Bazley against Temple for masses 2, 1 and 10 and charges −1, −1 and 3

In the 3D continuum (ħ = 1), three particles with masses 2, 1 and 10 and charges −1, −1 and 3 have
H = p₁²/4 + p₂²/2 + p₃²/20 + 1/r₁₂ − 3/r₁₃ − 3/r₂₃.
E is the bottom of the spectrum at zero total momentum.

Final and intermediate bounds are rounded outwards (lower ones down, upper ones up), with the masses around a fixed centre rounded up. Gaps come from the printed bounds.

1. Bazley's projection. Since p₃² = (p₁ + p₂)² = p₁²/2 − p₂² + 2((1/2)p₁ + p₂)², the kinetic energy is at least that of masses 1.82 and 10/9 around a fixed centre. Without 1/r₁₂ the ground state is exp(−5.46r₁₃ − 10r₂₃/3), at −8.19 − 5 = −13.19, and the next level is 15/4 higher. That alone gives E ≥ −13.19. The bare ground state has ⟨r₁₂⟩ = 3/10.92 + 3/(20/3) − (3·5.46² + 7·5.46·(10/3) + 3·(10/3)²)/(2·(1319/150)³) ≤ 0.5408, so by Cauchy–Schwarz 1/r₁₂ is at least 1/0.5408 times its projector. That lifts this one state and leaves the next level where it is.
E ≥ −13.19 + min(1/0.5408, 15/4) ≥ −11.341. It also shows that H's second level is at least −9.44.

2. Screened exponents. For ψ = exp(−4.9r₁₃ − 2.1r₂₃),
Hψ/ψ = −9.6285 − 0.06/r₁₃ − 0.69/r₂₃ + 1/r₁₂ − 1.029·cos θ, with θ the angle at 3.
1/r₁₃ has mean and standard deviation 4.9, and 1/r₂₃ has 2.1; cos θ has mean 0 and variance 1/3. These are independent. Particle 2's cloud has the potential 1/r − (2.1 + 1/r)e^(−4.2r), and ⟨1/r₁₂²⟩ = ∫k dk/((1 + k²/96.04)(1 + k²/17.64))².
⟨1/r₁₂⟩ = 4.9·2.1·(4.9² + 3·4.9·2.1 + 2.1²)/7³ = 1.7787
⟨1/r₁₂²⟩ = 2·10.29²·28.42/19.6² − 8·10.29⁴·ln(4.9/2.1)/19.6³ ≈ 5.57355, so Var(1/r₁₂) ≈ 2.4098
⟨1/(r₁₂r₁₃)⟩ = 4.9²·2.1·9.1/7² = 9.3639, so their covariance is about 0.64827
⟨1/(r₁₂r₂₃)⟩ = 2.1²·4.9·11.9/7² = 5.2479, so their covariance is about 1.5126
⟨cos θ/r₁₂⟩ = 10.29²/7³ = 0.3087
H's mean is −9.6285 − 0.06·4.9 − 0.69·2.1 + 1.7787, between −9.593 and −9.592, so E ≤ −9.592. Its variance, about (0.06·4.9)² + (0.69·2.1)² + 1.029²/3 + 2.4098 − 0.12·0.64827 − 1.38·1.5126 − 2.058·0.3087, is at most 2.149.
Temple's inequality, mean − variance/(second level − mean), gives E ≥ −9.593 − 2.149/(9.592 − 9.44) ≥ −23.732.

3. Retuned exponents, aimed at Temple's bound. For ψ = exp(−4.92r₁₃ − 2.2r₂₃),
Hψ/ψ = −9.92392 − 0.048/r₁₃ − 0.58/r₂₃ + 1/r₁₂ − 1.0824·cos θ.
1/r₁₃ has mean and standard deviation 4.92, and 1/r₂₃ has 2.2.
⟨1/r₁₂⟩ = 4.92·2.2·(4.92² + 3·4.92·2.2 + 2.2²)/7.12³ ≈ 1.844815
⟨1/r₁₂²⟩ = 2·10.824²·29.0464/19.3664² − 8·10.824⁴·ln(4.92/2.2)/19.3664³ ≈ 5.979059, so Var(1/r₁₂) ≈ 2.5757
⟨1/(r₁₂r₁₃)⟩ = 4.92²·2.2·9.32/7.12² ≈ 9.790589, so their covariance is about 0.71410
⟨1/(r₁₂r₂₃)⟩ = 2.2²·4.92·12.04/7.12² ≈ 5.655578, so their covariance is about 1.5970
⟨cos θ/r₁₂⟩ = 10.824²/7.12³ ≈ 0.32459
H's mean is −9.92392 − 0.048·4.92 − 0.58·2.2 + 1.844815, between −9.592 and −9.591, so E ≤ −9.591. Its variance, about (0.048·4.92)² + (0.58·2.2)² + 1.0824²/3 + 2.5757 − 0.096·0.71410 − 1.16·1.5970 − 2.1648·0.32459, is at most 2.027.
Temple's inequality gives E ≥ −9.592 − 2.027/(9.591 − 9.44) ≥ −23.016.

Result: −11.341 ≤ E ≤ −9.592. Relative to the trial state's total binding, 9.592, the gaps are 37.5% (no repulsion), 18.2% (Bazley), 147% (Temple, screened exponents) and 140% (Temple, retuned exponents). A large basis gives −9.628 (uncertified), 1.713 above the lower bound and 0.036 below the upper. By Eckart's inequality, the ground state's weight in exp(−4.9r₁₃ − 2.1r₂₃) is at least (9.592 − 9.44)/(11.341 − 9.44) ≥ 0.07.

Second case. Three particles with masses 2, 1 and 10 and charges −1/2, −1 and 3 have
H = p₁²/4 + p₂²/2 + p₃²/20 + 1/(2r₁₂) − 3/(2r₁₃) − 3/r₂₃.

1. Bazley's projection. Dropping p₃²/20 leaves the masses 2 and 1 around a fixed centre. Without 1/(2r₁₂) the ground state is exp(−3r₁₃ − 3r₂₃), at −9/4 − 9/2 = −27/4, and the next level is 27/16 higher. That alone gives E ≥ −6.75. The bare ground state has ⟨r₁₂⟩ = 35/(16·3) = 35/48, so by Cauchy–Schwarz 1/(2r₁₂) is at least (1/2)/(35/48) times its projector.
E ≥ −27/4 + min((1/2)/(35/48), 27/16) = −849/140 ≥ −6.0643. It also shows that H's second level is at least −5.0625.

2. Unscreened exponents. For ψ = exp(−2.5r₁₃ − 2.73r₂₃),
Hψ/ψ = −5.974095 + 0.003/r₂₃ + 1/(2r₁₂) − 0.6825·cos θ, with θ the angle at 3.
1/r₁₃ has mean and standard deviation 2.5, and 1/r₂₃ has 2.73; cos θ has mean 0 and variance 1/3. These are independent. Particle 2's cloud has the potential 1/r − (2.73 + 1/r)e^(−5.46r), and ⟨1/r₁₂²⟩ = ∫k dk/((1 + k²/25)(1 + k²/29.8116))².
⟨1/r₁₂⟩ = 2.5·2.73·(2.5² + 3·2.5·2.73 + 2.73²)/5.23³ ≈ 1.6305832
⟨1/r₁₂²⟩ = 2·6.825²·13.7029/1.2029² − 8·6.825⁴·ln(2.73/2.5)/1.2029³ ≈ 4.5394434, so Var(1/r₁₂) ≈ 1.88064
⟨1/(r₁₂r₁₃)⟩ = 2.5²·2.73·7.96/5.23² ≈ 4.9653784, so their covariance is about 0.888920
⟨1/(r₁₂r₂₃)⟩ = 2.73²·2.5·7.73/5.23² ≈ 5.2655218, so their covariance is about 0.814030
⟨cos θ/r₁₂⟩ = 6.825²/5.23³ ≈ 0.325612
H's mean is −5.974095 + 0.003·2.73 + (1/2)·1.6305832, between −5.1507 and −5.1506, so E ≤ −5.1506. Its variance, about (0.003·2.73)² + 0.6825²/3 + (1/4)·1.88064 + 0.003·0.814030 − 0.6825·0.325612, is at most 0.4058.
Temple's inequality, mean − variance/(second level − mean), gives E ≥ −5.1507 − 0.4058/(5.1506 − 5.0625) ≥ −9.7569.

3. Screened exponents. For ψ = exp(−2.2r₁₃ − 2.6r₂₃),
Hψ/ψ = −5.17 − 0.18/r₁₃ − 0.14/r₂₃ + 1/(2r₁₂) − 0.572·cos θ.
1/r₁₃ has mean and standard deviation 2.2, and 1/r₂₃ has 2.6.
⟨1/r₁₂⟩ = 2.2·2.6·(2.2² + 3·2.2·2.6 + 2.6²)/4.8³ ≈ 1.4875145
⟨1/r₁₂²⟩ = 2·5.72²·11.6/1.92² − 8·5.72⁴·ln(2.6/2.2)/1.92³ ≈ 3.7815871, so Var(1/r₁₂) ≈ 1.5689
⟨1/(r₁₂r₁₃)⟩ = 2.2²·2.6·7.4/4.8² ≈ 4.0417361, so their covariance is about 0.76920
⟨1/(r₁₂r₂₃)⟩ = 2.6²·2.2·7/4.8² ≈ 4.5184028, so their covariance is about 0.65087
⟨cos θ/r₁₂⟩ = 5.72²/4.8³ ≈ 0.29585
H's mean is −5.17 − 0.18·2.2 − 0.14·2.6 + (1/2)·1.4875145, between −5.1863 and −5.1862, so E ≤ −5.1862. Its variance, about (0.18·2.2)² + (0.14·2.6)² + 0.572²/3 + (1/4)·1.5689 − 0.18·0.76920 − 0.14·0.65087 − 0.572·0.29585, is at most 0.3918.
Temple's inequality gives E ≥ −5.1863 − 0.3918/(5.1862 − 5.0625) ≥ −8.3537.

4. Retuned exponents, aimed at Temple's bound. For ψ = exp(−2.28r₁₃ − 2.67r₂₃),
Hψ/ψ = −5.480415 − 0.132/r₁₃ − 0.063/r₂₃ + 1/(2r₁₂) − 0.60876·cos θ.
1/r₁₃ has mean and standard deviation 2.28, and 1/r₂₃ has 2.67.
⟨1/r₁₂⟩ = 2.28·2.67·(2.28² + 3·2.28·2.67 + 2.67²)/4.95³ ≈ 1.5353642
⟨1/r₁₂²⟩ = 2·6.0876²·12.3273/1.9305² − 8·6.0876⁴·ln(2.67/2.28)/1.9305³ ≈ 4.0281957, so Var(1/r₁₂) ≈ 1.6709
⟨1/(r₁₂r₁₃)⟩ = 2.28²·2.67·7.62/4.95² ≈ 4.3164382, so their covariance is about 0.81581
⟨1/(r₁₂r₂₃)⟩ = 2.67²·2.28·7.23/4.95² ≈ 4.7960673, so their covariance is about 0.69664
⟨cos θ/r₁₂⟩ = 6.0876²/4.95³ ≈ 0.30555
H's mean is −5.480415 − 0.132·2.28 − 0.063·2.67 + (1/2)·1.5353642, between −5.1820 and −5.1819, so E ≤ −5.1819. Its variance, about (0.132·2.28)² + (0.063·2.67)² + 0.60876²/3 + (1/4)·1.6709 − 0.132·0.81581 − 0.063·0.69664 − 0.60876·0.30555, is at most 0.3226.
Temple's inequality gives E ≥ −5.1820 − 0.3226/(5.1819 − 5.0625) ≥ −7.8839.

Result: −6.0643 ≤ E ≤ −5.1862. Relative to the trial state's total binding, 5.1862, the gaps are 30.2% (no repulsion), 16.9% (Bazley), 88.1% (Temple, unscreened exponents), 61.1% (Temple, screened exponents) and 52.0% (Temple, retuned exponents). A large basis gives −5.2000 (uncertified). By Eckart's inequality, the ground state's weight in exp(−2.2r₁₃ − 2.6r₂₃) is at least (5.1862 − 5.0625)/(6.0643 − 5.0625) ≥ 0.12.